Bounds on the lowest ²E′ and ⁴A₂′ levels of three electrons on six charges 2/3 (triangle with its midpoints, R = 2.5 bohr)

Three electrons move in the continuum around fixed point charges: X(1), X(2) and X(3) form an equilateral triangle of side 2R, and X(4), X(5) and X(6) are the midpoints of the sides opposite them, in that order, where R = 2.5. In atomic units Ĥ = h₁ + h₂ + h₃ + 1/r₁₂ + 1/r₁₃ + 1/r₂₃, with h = −∇²/2 − (2/3)/r_X(1) − (2/3)/r_X(2) − (2/3)/r_X(3) − (2/3)/r_X(4) − (2/3)/r_X(5) − (2/3)/r_X(6). Energies omit the Coulomb energy among the centres, 9·(4/9)/2.5 + 3·(4/9)/4.33 + 3·(4/9)/5 ≈ 2.175. The point group is D3h, with X(1) at (2.89, 0, 0) and X(4) at (−1.44, 0, 0) and the others placed by symmetry. In each of the sectors ²E′ (transforming like x) and ⁴A₂′ (transforming like y(3x² − y²)), the levels are E₀ ≤ E₁ ≤ …, with each multiplet counted once. Enclose E₀.

Bounds are rounded outwards (lower ones and ρ down, upper ones up). Percentage gaps come from the printed numbers.

The simplest bound unites the centres. With the hydrogen-like g_A = −∇²/2 − 4/r_A, h = (1/6)g_X(1) + (1/6)g_X(2) + (1/6)g_X(3) + (1/6)g_X(4) + (1/6)g_X(5) + (1/6)g_X(6), so dropping the repulsion and filling each g's shells gives at least −18 for doublets (1s² 2s) and −12 for quartets (1s 2s 2p). The states of h below −0.375 are counted by the eigenvalues above 1 of its Birman–Schwinger kernel. Expanding that in 1224 Sturmians, with a bound on the rest, shows that eigenvalue number 29 is at most 0.974, so there are only 28: 6×a₁′ + 6×e′ + 3×a₂″ + 3×e″ + a₂′. Gaussian orbitals |i⟩ approximate those, and 2×a₁′ + e′ + e″ more allow for correlation. Bounds on their residuals prove h ≥ Σ eᵢ|i⟩⟨i| − 0.375(1 − P), where P projects on all 34. These are the main ones used below, with their radius about the centre of charge, their mean inverse distance from each kind of centre (which shows where they sit) and their e:

orbital | √⟨r²⟩ | ⟨1/r_X(1)⟩ | ⟨1/r_X(4)⟩ | e
1a₁′ | 1.92 | 0.36 | 0.60 | −1.5558
1e′ | 2.60 | 0.39 | 0.48 | −1.2202
1a₂″ | 2.87 | 0.29 | 0.38 | −0.9411
2a₁′ | 3.46 | 0.39 | 0.37 | −0.9056
2e′ | 3.2 | 0.38 | 0.41 | −0.8867
1e″ | 3.8 | 0.27 | 0.30 | −0.6874
3e′ | 4.7 | 0.24 | 0.29 | −0.6382

Without repulsion a configuration has its bare energy, the sum of its e. Bazley's projection restores part of the repulsion: by Cauchy–Schwarz, 1/r₁₂ is at least the operator that is (Q r₁₂ Q)⁻¹ on a set Q of orbital pairs and 0 elsewhere. One use of it is to split Ĥ into pairs, as half the sum of hᵢ + hⱼ + 2/rᵢⱼ. Each term is then above −2.193 (³E′) as a triplet and −2.327 (¹A₁′) as a singlet. That gives (3/4)(−2.193 − 2.327) ≥ −3.390 for doublets, which have on average 3/2 pairs of each kind, and (3/2)(−2.193) ≥ −3.290 for quartets, whose three pairs are all triplets. With the three projected repulsions kept together, a state with an electron outside P is only known to lie above the other two electrons' bound plus that electron's −0.375. That is a ceiling on the bounds, at −2.679 − 0.375 = −3.054 for doublets and −2.471 − 0.375 = −2.846 for quartets. With all pairs in Q, the sectors with the lowest bounds are:

sector | lowest configuration | bare | configurations | E₀ ≥
²E′ | (1a₁′)² 1e′ | −1.5558 − 1.5558 − 1.2202 = −4.3318 | 2278 | −3.257
²A₂″ | (1a₁′)² 1a₂″ | −1.5558 − 1.5558 − 0.9411 = −4.0527 | 1118 | ceiling
²A₁′ | (1a₁′)² 2a₁′ | −1.5558 − 1.5558 − 0.9056 = −4.0172 | 1225 | ceiling
²A₂′ | 1a₁′ (1e′)² | −1.5558 − 1.2202 − 1.2202 = −3.9962 | 1050 | ceiling
²E″ | (1a₁′)² 1e″ | −1.5558 − 1.5558 − 0.6874 = −3.7990 | 2089 | ceiling
⁴A₂′ | 1a₁′ (1e′)² | −1.5558 − 1.2202 − 1.2202 = −3.9962 | 523 | −3.110
⁴E′ | 1a₁′ 1e′ 2a₁′ | −1.5558 − 1.2202 − 0.9056 = −3.6816 | 1009 | −2.854
⁴E″ | 1a₁′ 1e′ 1a₂″ | −1.5558 − 1.2202 − 0.9411 = −3.7171 | 982 | ceiling
⁴A₁′ | 1a₁′ 1e′ 2e′ | −1.5558 − 1.2202 − 0.8867 = −3.6627 | 495 | ceiling
⁴A₂″ | 1a₁′ 1e′ 1e″ | −1.5558 − 1.2202 − 0.6874 = −3.4634 | 506 | ceiling

The next bare energies in ²E′ are (1a₁′)² 2e′ at −3.9983, 1a₁′ (1e′)² at −3.9962 and (1a₁′)² 3e′ at −3.7498. The next bare energies in ⁴A₂′ are 1a₁′ 1e′ 2e′ at −3.6627, 1a₁′ 1e′ 3e′ at −3.4142 and (1e′)² 2a₁′ at −3.3460. With Q limited to pairs of the lowest orbitals (58 s in all), the ceiling and the first two levels' bounds are:

orbitals | ²E′ ceiling | E₀ ≥ | E₁ ≥ | ⁴A₂′ ceiling | E₀ ≥ | E₁ ≥
3 | −3.075 | −3.587 | −3.394 | −2.872 | −3.375 | −3.330
4 | −3.073 | −3.585 | −3.394 | −2.863 | −3.375 | −3.330
5 | −3.064 | −3.576 | −3.369 | −2.857 | −3.369 | −3.330
9 | −3.063 | −3.326 | −3.271 | −2.853 | −3.120 | −3.116
13 | −3.060 | −3.268 | −3.166 | −2.850 | −3.118 | −2.955
18 | −3.058 | −3.265 | −3.146 | −2.849 | −3.116 | −2.937
28 | −3.057 | −3.263 | ceiling | −2.848 | −3.114 | ceiling
31 | −3.055 | −3.259 | ceiling | −2.846 | −3.111 | ceiling
34 | −3.054 | −3.257 | ceiling | −2.846 | −3.110 | ceiling

For a normalized ψ of K symmetrized correlated Gaussians, λ = ⟨Ĥ⟩ is an upper bound and r = (Ĥ − λ)ψ is the residual. If λ < ρ ≤ E₁, then (Ĥ − E₀)(Ĥ − ρ) ≥ 0, which gives Temple's E₀ ≥ λ − ‖r‖²/(ρ − λ). Even with half its kinetic energy, h is certified to stay above −1.85. So with T the electrons' kinetic energy and any s > 0, Ĥ + c ≥ (T + s)/2 for c = 5.55 + s/2. Dividing the product by Ĥ + c discounts the residual's short wavelengths, and gives the weighted bound E₀ ≥ λ − μ(ρ + c)/(ρ − λ) for a certified μ ≥ 2⟨r|(T + s)⁻¹|r⟩. Both norms are rounded up far enough to cover the rounding of λ.

²E′ has ρ = −3.054, s = 1 and c = 6.05:

K | λ | ‖r‖² | μ | Temple's bound | weighted bound | seconds
1 | −3.102 | 0.439 | 0.179 | −12.25 | −14.275 | 0.2
2 | −3.127 | 0.411 | 0.147 | −8.76 | −9.161 | 0.3
4 | −3.174 | 0.340 | 0.0828 | −6.01 | −5.242 | 0.8
8 | −3.212 | 0.249 | 0.0387 | −4.79 | −3.946 | 2.3
16 | −3.227 | 0.169 | 0.0184 | −4.204 | −3.546 | 6.5
32 | −3.233 | 0.123 | 0.00883 | −3.921 | −3.381 | 25
64 | −3.2360 | 0.0754 | 0.00310 | −3.651 | −3.2871 | 110

In the last row ρ − λ = 0.1820, so the weighted bound subtracts 0.00310·2.996/0.1820 ≤ 0.0511.

⁴A₂′ has ρ = −2.846, s = 1 and c = 6.05:

K | λ | ‖r‖² | μ | Temple's bound | weighted bound | seconds
1 | −3.007 | 0.363 | 0.125 | −5.27 | −5.495 | 0.2
2 | −3.058 | 0.340 | 0.0704 | −4.67 | −4.122 | 0.5
4 | −3.083 | 0.239 | 0.0287 | −4.10 | −3.471 | 1.1
8 | −3.091 | 0.173 | 0.0151 | −3.798 | −3.289 | 2.7
16 | −3.0979 | 0.105 | 0.00530 | −3.515 | −3.1654 | 9.1
32 | −3.0999 | 0.0677 | 0.00173 | −3.367 | −3.1218 | 30
64 | −3.10048 | 0.0389 | 0.000557 | −3.254 | −3.10750 | 110

In the last row ρ − λ = 0.25448, so the weighted bound subtracts 0.000557·3.204/0.25448 ≤ 0.00702.

Here are the lower bounds together. In brackets is each one's gap to the best upper bound, relative to the ionization energy (the ion's ground energy, from a separate trial function, less this level's upper bound: −2.667 + 3.236 = 0.569 for ²E′) and the mean electron repulsion (0.814 for ⁴A₂′).

method | ²E′ | ⁴A₂′
united centres | −18 (2595%) | −12 (1093%)
bare | −4.3318 (193%) | −3.9962 (110%)
pairs | −3.390 (27%) | −3.290 (23%)
Bazley, 34 orbitals | −3.257 (3.7%) | −3.110 (1.2%)
Temple | −3.651 (73%) | −3.254 (19%)
weighted | −3.2871 (9.0%) | −3.10750 (0.86%)
E₀ ∈ | [−3.257, −3.2360] | [−3.10750, −3.10048]

⁴A₂′ − ²E′ is in [0.12850, 0.15652], and the first row whose bound on ⁴A₂′ proves that order is "Bazley, 34 orbitals". Adding at most 2.175 for the centres puts ²E′ below −1.061, at least 0.394 below separated centres with one 1s electron on a charge 2/3, one 1s electron on another charge 2/3 and one 1s electron on another charge 2/3 (−2/9 − 2/9 − 2/9 = −2/3), which is not the only way to break up. Adding at most 2.175 for the centres puts ⁴A₂′ below −0.925, at least 0.258 below separated centres with one 1s electron on a charge 2/3, one 1s electron on another charge 2/3 and one 1s electron on another charge 2/3. The lowest doublet is ²E′, as the same methods give at least −3.054 in every other sector. The lowest quartet is ⁴A₂′, as the same methods give ⁴E′ ≥ −2.854 and at least −2.846 in every other sector. The last trial functions have these means, which are not bounds (Σ runs over the electrons or their pairs, and equivalent centres are averaged):

state | kinetic energy | r₁₂ | Σ1/rᵢⱼ | Σ1/r_X(1) | Σ1/r_X(4)
²E′ | 0.990 | 3.81 | 0.943 | 1.129 | 1.456
⁴A₂′ | 1.165 | 4.16 | 0.814 | 1.169 | 1.371